Density-matrix bounds for FSiP as F–Si–P bends, (8e, 8o)

The model geometry is linear, with these bond lengths in Å: Si–F 1.60; Si–P 1.95. From there the angle F–Si–P is set to θ = 90°, 105°, 120°, 135°, 150°, 165° and 180°. At each point H is the Coulomb Hamiltonian of 8 electrons in the 8 natural orbitals of a ¹A′ CASSCF/cc-pVDZ solution, with 15 inner orbitals (12 a′, 3 a″) kept full. This finite model is defined by its integrals in double precision, and its lower bounds say nothing about the continuum.

Orbitals at 165° (Cs labels; main atomic weights; outer means beyond the valence shells):
1 (a′): σ(Si–F); F 2p 75%, Si 3p 10%
2 (a′): mixed; P 3p 58%, Si 3s 18%
3 (a″): π(Si–P); P 3p 62%, Si 3p 35%
4 (a′): in-plane π(Si–P); P 3p 50%, Si 3p 26%
5 (a′): in-plane π*(Si–P); P 3p 42%, Si 3p 39%
6 (a″): π*(Si–P); Si 3p 56%, P 3p 37%
7 (a′): σ*(Si–F, Si–P); P 3p 35%, Si 3s 32%
8 (a′): partly outer

E(θ) is H's lowest singlet eigenvalue, in millihartree (mEh) from −729.065 hartree. The correlation energy will mean its depth below the restricted Hartree–Fock solution of H that is reached from Φ, the closed-shell determinant of these orbitals with most weight in that state. How do the lower bounds hold up along this path, and do MP2 or coupled cluster fall below them?

Energy bounds are rounded outwards (lower ones down, upper ones up), and MP2, CCSD and CCSD(T) energies towards E. The bounds' gaps, and the percentages that follow, come from the printed numbers.

⟨H⟩ is linear in the one- and two-electron density matrices (the moments), so its minimum under conditions that every state obeys is a lower bound, here certified in interval arithmetic. The minimizing moments are called the optimum. With annihilators a, occupations n = a†a and their total N, ⟨B†B⟩ ≥ 0 for any linear combination B of monomials aa (D), a†a† (Q) or a†a (G). For aaa (T1) or a†aa (T2), the three-electron terms cancel in ⟨B†B + BB†⟩ ≥ 0. The moments are spin-invariant, and obey the sum rules ⟨X(N − 8)⟩ = ⟨XS_z⟩ = 0 for X = 1 or a†a.

Full CI gives the trial state Ψ (¹A′), which is numerically exact, so the gaps below are the lower bounds' own slack.
θ | natural occupations | weight of Φ | correlation energy | E ≤
90° | 1.99 1.96 1.91 1.65 0.37 0.09 0.02 0.01 | 0.76 | 84.9 | −31.041
105° | 1.99 1.98 1.91 1.75 0.25 0.09 0.02 0.01 | 0.82 | 96.3 | −60.759
120° | 1.99 1.98 1.92 1.81 0.19 0.09 0.02 0.01 | 0.85 | 101 | −80.568
135° | 1.99 1.97 1.92 1.85 0.15 0.08 0.03 0.01 | 0.87 | 104 | −92.991
150° | 1.99 1.96 1.92 1.88 0.12 0.08 0.04 0.01 | 0.88 | 104 | −100.385
165° | 1.99 1.95 1.93 1.91 0.09 0.08 0.05 0.01 | 0.89 | 104 | −104.270
180° | 1.99 1.93 1.93 1.93 0.08 0.08 0.06 0.01 | 0.89 | 104 | −105.483

Lower bounds, with each gap as a share of the correlation energy:
θ | DQ | DQG | DQG+T1 | DQG+T1+T2
90° | −367 (396%) | −47.28 (19%) | −37.59 (7.7%) | −31.767 (0.86%)
105° | −430 (383%) | −73.78 (14%) | −65.80 (5.2%) | −61.392 (0.66%)
120° | −443 (359%) | −92.17 (11%) | −84.93 (4.3%) | −81.232 (0.66%)
135° | −470 (363%) | −104.06 (11%) | −97.10 (4.0%) | −93.717 (0.70%)
150° | −500 (384%) | −111.57 (11%) | −104.44 (3.9%) | −101.148 (0.73%)
165° | −521 (401%) | −115.65 (11%) | −108.29 (3.9%) | −105.065 (0.76%)
180° | −528 (406%) | −116.92 (11%) | −109.48 (3.8%) | −106.295 (0.78%)
mean seconds | 0.1 | 0.2 | 0.5 | 4.1

Next is the DQG optimum, uncertified. An eigenvalue is the least value of a condition's mean square over B with coefficients of norm 1 (– if above −10⁻⁵).
θ | DQG gap | largest difference from Ψ's occupations | T1 eigenvalue | T2 eigenvalue | gap closed by T1
90° | 16.239 | 0.059 | −0.023 | −0.032 | 60%
105° | 13.021 | 0.036 | −0.018 | −0.028 | 61%
120° | 11.602 | 0.026 | −0.016 | −0.022 | 62%
135° | 11.069 | 0.022 | −0.015 | −0.021 | 63%
150° | 11.185 | 0.019 | −0.016 | −0.021 | 64%
165° | 11.38 | 0.017 | −0.016 | −0.021 | 65%
180° | 11.437 | 0.019 | −0.016 | −0.021 | 65%

At 90°, where the DQG gap is largest in mEh, Ψ has the leading weights |22220000⟩ 0.764, |22202000⟩ 0.142, |22111100⟩ 0.025 (digits are occupations of that point's natural orbitals, in order). The DQG optimum violates T2, for example on orbitals 3 [π(Si–P)], 5 [nonbonding] and 6 [π*(Si–P)]. For B = a†₅↓a₆↑a₃↑ (braces are anticommutators), {B†, B} = n₃↑(1−n₅↓)n₆↑ + (1−n₃↑)n₅↓(1−n₆↑) = n₅↓ − n₃↑n₅↓ + n₃↑n₆↑ − n₅↓n₆↑ has the mean 0.006 in Ψ, but −0.007 in that optimum. Alone, this inequality gives E ≥ −47.20, closing 0.5% of the gap.

That optimum also violates T1, for example on orbitals 3 [π(Si–P)] and 6 [π*(Si–P)]. For B = a₆↑a₃↓a₃↑, {B†, B} = n₃↑n₃↓n₆↑ + (1−n₃↑)(1−n₃↓)(1−n₆↑) = 1 − n₃↑ − n₃↓ − n₆↑ + n₃↑n₃↓ + n₃↑n₆↑ + n₃↓n₆↑ has the mean 0.007 in Ψ, but −0.005 in that optimum. Alone, this inequality gives E ≥ −47.23, closing 0.3% of the gap.

At 165°, Ψ has the leading weights |22220000⟩ 0.889, |22202000⟩ 0.027, |22111100⟩ 0.019. The DQG optimum violates T2, for example on orbitals 3 [π(Si–P)], 4 [in-plane π(Si–P)], 5 [in-plane π*(Si–P)] and 6 [π*(Si–P)]. Take B₁ = a†₅↓a₆↑a₄↑ and B₂ = a†₄↓a₄↑a₃↑.
rounded mean of | Ψ | DQG
{B₁†, B₁} = n₄↑(1−n₅↓)n₆↑ + (1−n₄↑)n₅↓(1−n₆↑) = n₅↓ − n₄↑n₅↓ + n₄↑n₆↑ − n₅↓n₆↑ | 0.0536 | 0.0545
{B₂†, B₂} = n₃↑n₄↑(1−n₄↓) + (1−n₃↑)(1−n₄↑)n₄↓ | 0.0069 | 0.0011
{B₁†, B₂} = −[n₄↑ + (1−n₄↑)]a†₄↓a†₆↑a₅↓a₃↑ = −a†₄↓a†₆↑a₅↓a₃↑ | −0.0148 | −0.0188
In the last column the cross term's size exceeds the Cauchy–Schwarz limit √(0.0545×0.0011) = 0.0077. For B = B₁ + 2B₂, ⟨B†B + BB†⟩ = 0.0545 + 4×0.0011 − 4×0.0188 = −0.0163, against 0.0220 in Ψ. Alone, this 2×2 block gives E ≥ −115.47, closing 1.6% of the gap.

That optimum also violates T1, for example on orbitals 4 [in-plane π(Si–P)], 5 [in-plane π*(Si–P)] and 6 [π*(Si–P)]. Take B₁ = a₆↓a₅↑a₄↑ and B₂ = a₆↑a₅↑a₄↓.
rounded mean of | Ψ | DQG
{B₁†, B₁} = n₄↑n₅↑n₆↓ + (1−n₄↑)(1−n₅↑)(1−n₆↓) = 1 − n₄↑ − n₅↑ − n₆↓ + n₄↑n₅↑ + n₄↑n₆↓ + n₅↑n₆↓ | 0.0047 | 0.0028
{B₂†, B₂} = n₄↓n₅↑n₆↑ + (1−n₄↓)(1−n₅↑)(1−n₆↑) | 0.0067 | 0.0024
{B₁†, B₂} = [n₅↑ + (1−n₅↑)]a†₄↑a†₆↓a₆↑a₄↓ = a†₄↑a†₆↓a₆↑a₄↓ | 0.0032 | 0.0064
In the last column the cross term's size exceeds the Cauchy–Schwarz limit √(0.0028×0.0024) = 0.0026. For B = B₁ − B₂, ⟨B†B + BB†⟩ = 0.0028 + 0.0024 − 2×0.0064 = −0.0076, against 0.0050 in Ψ. Alone, this 2×2 block gives E ≥ −115.62, closing 0.3% of the gap.

At 180°, Ψ has the leading weights |22220000⟩ 0.892, |22111100⟩ 0.017, |22022000⟩ 0.015. The DQG optimum violates T2, for example on orbitals 4 [π(Si–P)] and 5, 6 [π*(Si–P)]. Take B₁ = a†₅↓a₆↑a₄↓ and B₂ = a†₅↑a₆↑a₄↑.
rounded mean of | Ψ | DQG
{B₁†, B₁} = n₄↓(1−n₅↓)n₆↑ + (1−n₄↓)n₅↓(1−n₆↑) = n₅↓ − n₄↓n₅↓ + n₄↓n₆↑ − n₅↓n₆↑ | 0.014 | 0.002
{B₂†, B₂} = n₄↑(1−n₅↑)n₆↑ + (1−n₄↑)n₅↑(1−n₆↑) | 0.008 | −0.001
{B₁†, B₂} = −[n₆↑ + (1−n₆↑)]a†₄↓a†₅↑a₅↓a₄↑ = −a†₄↓a†₅↑a₅↓a₄↑ | −0.003 | −0.007
The last column's −0.001 for B₂ is already impossible, and the cross term makes it worse. For B = B₁ + B₂, ⟨B†B + BB†⟩ = 0.002 − 0.001 − 2×0.007 = −0.013, against 0.016 in Ψ. Alone, this 2×2 block, the better of two tried, gives E ≥ −116.81, closing 1.0% of the gap.

MP2, CCSD (iterated from the CISD amplitudes) and CCSD(T) are floating-point values for the same H, on the restricted Hartree–Fock solution that Φ relaxes to.
θ | HOMO–LUMO gap (hartree) | MP2 | CCSD | CCSD(T)
90° | 0.29 | 11.0 | −25.0 | −29.67
105° | 0.32 | −23.5 | −56.1 | −60.00
120° | 0.33 | −51.7 | −77.8 | −79.77
135° | 0.35 | −70.6 | −91.07 | −91.98
150° | 0.38 | −81.9 | −98.71 | −99.21
165° | 0.41 | −87.6 | −102.57 | −103.04
180° | 0.46 | −89.4 | −103.74 | −104.24
All the values shown lie above the upper bounds, and so above E.

One point's lower bound and another's upper bound enclose E(90°) − E(180°), which the trial energies put at 74.442.
conditions | at least | at most | width over that
DQG | −47.28 − (−105.483) = 58.203 | −31.041 − (−116.92) = 85.879 | 37%
DQG+T1 | −37.59 − (−105.483) = 67.893 | −31.041 − (−109.48) = 78.439 | 14%
DQG+T1+T2 | −31.767 − (−105.483) = 73.716 | −31.041 − (−106.295) = 75.254 | 2.1%
DQG+T1+T2 proves that 180° is the lowest of these points in this orbital space, whereas DQG+T1 cannot rule out 165°.